Casimir bounds for Cr₁₄ as a 14-site fragment of the honeycomb lattice

All 14 sites are Cr³⁺ (s = 3/2). H = Σ J Sᵢ·Sⱼ over 15 bonds (model values, cm⁻¹):
J = 20 on 1–4, 2–5, 4–7, 5–8
J = 12 on 1–2, 3–4, 5–6, 7–8, 7–9, 8–10, 9–11, 10–12
J = 8 on 11–12, 11–13, 12–14
Bound E₀, the lowest of its 2.7×10⁸ energies, by splitting H into solvable pieces.

Bounds are rounded outwards (lower ones down, upper ones up). Gaps, the slack and its shares come from the printed numbers.

If H is a sum of pieces, E₀ is at least the sum of their lowest eigenvalues. S(A) sums the spins on the sites A, so S(A)² = Σ s(s+1) + 2Σ Sᵢ·Sⱼ. Two such spins of sizes a and b, coupled to c (written a ⊗ b → c), have S(A)·S(B) = [c(c+1) − a(a+1) − b(b+1)]/2. Images are under (1 2)(3 6)(4 5)(7 8)(9 10)(11 12)(13 14).

Minimizing each bond, E₀ ≥ −8×12×(3/2)×(3/2 + 1) − 4×20×(3/2)×(3/2 + 1) − 3×8×(3/2)×(3/2 + 1) = −750. That would need S₄·S(1,3,7) = −3×3.75 = −11.25, below its minimum −8.25.

A star is a site with some of its neighbours. A linear program shares the couplings among stars:
  12 S₄·S(1,3,7) ≥ −12×(3/2)×(9/2 + 1) = −99; likewise S₅·S(2,6,8)
  6 S₇·S(4,8,9) ≥ −6×(3/2)×(9/2 + 1) = −49.5; likewise S₈·S(5,7,10)
  4 S₁₁·S(9,12,13) ≥ −4×(3/2)×(9/2 + 1) = −33; likewise S₁₂·S(10,11,14)
  6 S₁·S(2,4) ≥ −6×(3/2)×(3 + 1) = −36; likewise S₂·S(1,5)
  2 S₄·S(1,7) ≥ −2×(3/2)×(3 + 1) = −12; likewise S₅·S(2,8)
  4 S₉·S(7,11) ≥ −4×(3/2)×(3 + 1) = −24; likewise S₁₀·S(8,12)
  4 S₁₁·S(9,13) ≥ −4×(3/2)×(3 + 1) = −24; likewise S₁₂·S(10,14)
  2 S₇·S₉ ≥ −2×(3/2)×(3/2 + 1) = −7.5; likewise S₈·S₁₀
Pairs in several pieces get their full J: 2×6 = 12 on 1–2, 7–8; 12 + 6 + 2 = 20 on 1–4, 4–7; 6 + 4 + 2 = 12 on 7–9; 3×4 = 12 on 9–11; 2×4 = 8 on 11–12, 11–13 (and pairs equivalent by symmetry). So E₀ ≥ −2×99 − 2×49.5 − 2×33 − 2×36 − 2×12 − 2×24 − 2×24 − 2×7.5 = −570.

Any state's mean energy bounds E₀ from above. A collinear state with 2, 4, 6, 8, 9, 12, 13 down satisfies every bond and gives −4×45 − 8×27 − 3×18 = −450. In a coupled state Sᵢ acts as gᵢS(A) (projection theorem), with g = 1 at first. Joining A to B adds the energy K times the product S(A)·S(B), where K = Σ J gᵢgⱼ over the bonds between them:
  Align S(1,3,7) to 9/2: g = 1/3.
  Align S(2,6,8) to 9/2: g = 1/3.
  Align S(9,12,13) to 9/2: g = 1/3.
  Align S(10,14) to 3: g = 1/2.
  S(1,3,7) with S₄, 9/2 ⊗ 3/2 → 3: product (12 − 24.75 − 3.75)/2 = −8.25, K = 2×20×(1/3) + 12×(1/3) = 52/3, energy −143; g scales by (24.75 − 8.25)/12 = 11/8 and −3/8.
  S(9,12,13) with S₁₁, 9/2 ⊗ 3/2 → 3: product (12 − 24.75 − 3.75)/2 = −8.25, K = 12×(1/3) + 2×8×(1/3) = 28/3, energy −77; g scales by (24.75 − 8.25)/12 = 11/8 and −3/8.
  S(2,6,8) with S₅, 9/2 ⊗ 3/2 → 3: product (12 − 24.75 − 3.75)/2 = −8.25, K = 2×20×(1/3) + 12×(1/3) = 52/3, energy −143; g scales by (24.75 − 8.25)/12 = 11/8 and −3/8.
  S(1,3,4,7) with S(10,14), 3 ⊗ 3 → 6: product (42 − 12 − 12)/2 = 9, K = 0, energy 0; g scales by 1/2 and 1/2.
  S(1,3,4,7,10,14) with S(9,11,12,13), 6 ⊗ 3 → 3: product (12 − 42 − 12)/2 = −21, K = 12×(11/48)×(11/24) + 12×(1/4)×(11/24) + 8×(1/4)×(11/24) = 341/96, energy −2387/32; g scales by (42 − 21)/12 = 7/4 and −3/4.
  S(1,3,4,7,9…14) with S(2,5,6,8), 3 ⊗ 3 → 0: product (0 − 12 − 12)/2 = −12, K = 2×12×(77/192)×(11/24) + 12×(7/16)×(11/24) = 1309/192, energy −81.8125.
So E₀ ≤ −2×143 − 77 − 2387/32 − 81.8125 = −16621/32, with S = 0.

method | certified E₀ | relative gap to −538.16
15 bonds | ≥ −750.00 | 39%
+ 28 stars | ≥ −570.00 | 5.9%
+ mixtures of S(A)², S(B)², S(A)·S(B) on pairs, ≤ 6 connected sites, stars or bicliques (0.5 s) | ≥ −570.00 | 5.9%
SDP, ⟨O†O⟩ ≥ 0 for O linear in the spins (49 moments, <0.1 s) | ≥ −750.01 | 39%
SDP, O quadratic (2177 moments, 6 s) | ≥ −540.31 | 0.40%
collinear | ≤ −450.00 | 16%
coupled | ≤ −519.40 | 3.5%
matrix-product state (80 multiplets kept, S = 0, 2 s) | ≤ −538.16 | 0

Uncertified ⟨Sᵢ·Sⱼ⟩, averaged over images, in the matrix-product state (coupled state in brackets): −2.77 (−2.21) on 1–2, −2.78 (−2.75) on 1–4, −2.67 (−2.75) on 3–4, −2.64 (−2.75) on 4–7, −2.43 (−2.21) on 7–8, −2.65 (−2.31) on 7–9, −2.79 (−2.58) on 9–11, −2.28 (−2.75) on 11–12, −2.87 (−2.58) on 11–13. The last split's slack, −538.16 + 570 = 31.84, divides among its pieces by how far their means in that state (from unrounded correlations) exceed their minima:
piece | mean | minimum | share with images
6 S₇·S(4,8,9) | −46.3 | −49.5 | 20%
6 S₁·S(2,4) | −33.3 | −36 | 17%
4 S₉·S(7,11) | −21.76 | −24 | 14%
2 S₇·S₉ | −5.3 | −7.5 | 14%
12 S₄·S(1,3,7) | −97.1 | −99 | 12%
4 S₁₁·S(9,13) | −22.65 | −24 | 8%
4 S₁₁·S(9,12,13) | −31.8 | −33 | 8%
2 S₄·S(1,7) | −10.84 | −12 | 7%